Ground-state energy of soft matter in the plane with the contact repulsion max(0, 1 − r/2.5)³

Identical classical particles lie in the plane at mean density 1, with the pair energy v(r) = max(0, 1 − r/2.5)³. They may coincide. Bound e₀, the infimum of the energy per particle e over all periodic configurations, with any cell and any number of particles in it.

Bounds are rounded outwards (lower ones down, upper ones up). Unless stated otherwise, gaps come from the printed bounds.

Poisson summation gives, for any smooth and rapidly falling radial h,
e = [ĥ(0) − h(0)]/2 + ½ Σ n (v − h)(r) + ½ Σ m ĥ(k),
where n is the mean number of partners at distance r, m ≥ 0 is the Bragg intensity at |k| > 0 (1 for each reciprocal vector of a lattice), and transforms use exp(−2πik·x). The first term is Cohn and Kumar's bound if h ≤ v and ĥ ≥ 0. Numerically v̂(0) = 1.963497, and v̂ stays above −10⁻⁵ up to k = 4.

The best trial crystal from a wider scan, and four of its rivals, with each pair on a site costing v(0) = 1. Both v and e use the unrounded r, and e covers all shells, with the tail bounded.
crystal | per site | first three r (n) on other sites | v(r) | e, at most
triangular | 1 | 1.075 (6), 1.861 (6), 2.149 (6) | 0.185, 0.0167, 0.00276 | 0.614421797
square | 1 | 1 (4), 1.414 (4), 2 (4) | 0.216, 0.0819, 0.00800 | 0.61656
honeycomb | 1 | 0.877 (3), 1.52 (6), 1.755 (3) | 0.273, 0.0603, 0.0265 | 0.6319
square | 2 | 1.414 (8), 2 (8), 2.828 (8) | 0.0819, 0.00800, 0 | 0.860
triangular | 2 | 1.52 (12), 2.632 (12), 3.039 (12) | 0.0603, 0, 0 | 0.862

A certificate of degree 3. With x = 0.5πr² and y = πk²/0.5, the transform takes x, x², x³ times e⁻ˣ to 1 − y, 2 − 4y + y², 6 − 18y + 9y² − y³ times 0.5^(−1) e⁻ʸ. So
h = (0.562 + 0.177x + 0.101x² − 0.0136x³) e⁻ˣ has
ĥ = 0.5^(−1) (0.8594 − 0.3362y − 0.0214y² + 0.0136y³) e⁻ʸ.
Interval arithmetic proves h ≤ v and ĥ ≥ 0. It's nearly tight at r = 1.07 (v = 0.1871, h = 0.1867), r = 2.41 (v = 4.666×10⁻⁵, h = 2.792×10⁻⁵) and k = 0.73 (ĥ = 0.00030). With ĥ(0) = 1.7188 it gives e₀ ≥ 0.578.

Higher degrees, verified in the same way, with the best of five widths. Gaps are relative to the correlation energy, 0.3673, by which the upper bound undercuts the 0.9817 of uncorrelated particles. The shells (uncertified) are the first with a weight over 0.001 in the relaxed optimum, the cheapest n, m ≥ 0 that obey Poisson's formula to that degree. No configuration need have them.
degree | x/πr² | r (n) | k (m) | lower bound | gap | seconds (for that width)
3 | 0.5 | 1.068 (6.15), 2.414 (79.3) | 0.732 (0.52) | 0.5804 | 9.3% | 0.04
7 | 0.5 | 1.061 (5.61), 1.651 (3.37), 2.173 (11.6) | 1.06 (5.54) | 0.61323 | 0.32% | 0.04
15 | 1 | 1.074 (5.99), 1.851 (5.65), 2.141 (6.38) | 1.074 (5.98), 1.443 (0.074) | 0.6144093 | 0.0034% | 0.08
27 | 0.8 | 1.075 (6), 1.861 (5.99), 2.149 (6.01) | 1.075 (6), 1.437 (0.0014) | 0.614421766 | 8.4×10⁻⁶% | 0.2
So 0.614421766 ≤ e₀ ≤ 0.614421797.

The gap, from unrounded values, shell by shell in the best trial state:
shell | n or m | share of gap
r = 1.075 | 6 | 0.4%
r = 1.861 | 6 | 0.6%
r = 2.149 | 6 | 0.6%
k = 1.075 | 6 | 0.6%
k = 1.861 | 6 | 1.4%
k = 2.149 | 6 | 0.7%
Farther shells supply 95.7%.

The last h also proves e₀ ≥ 0.9237334157ρ − 0.3093116497 at every density ρ.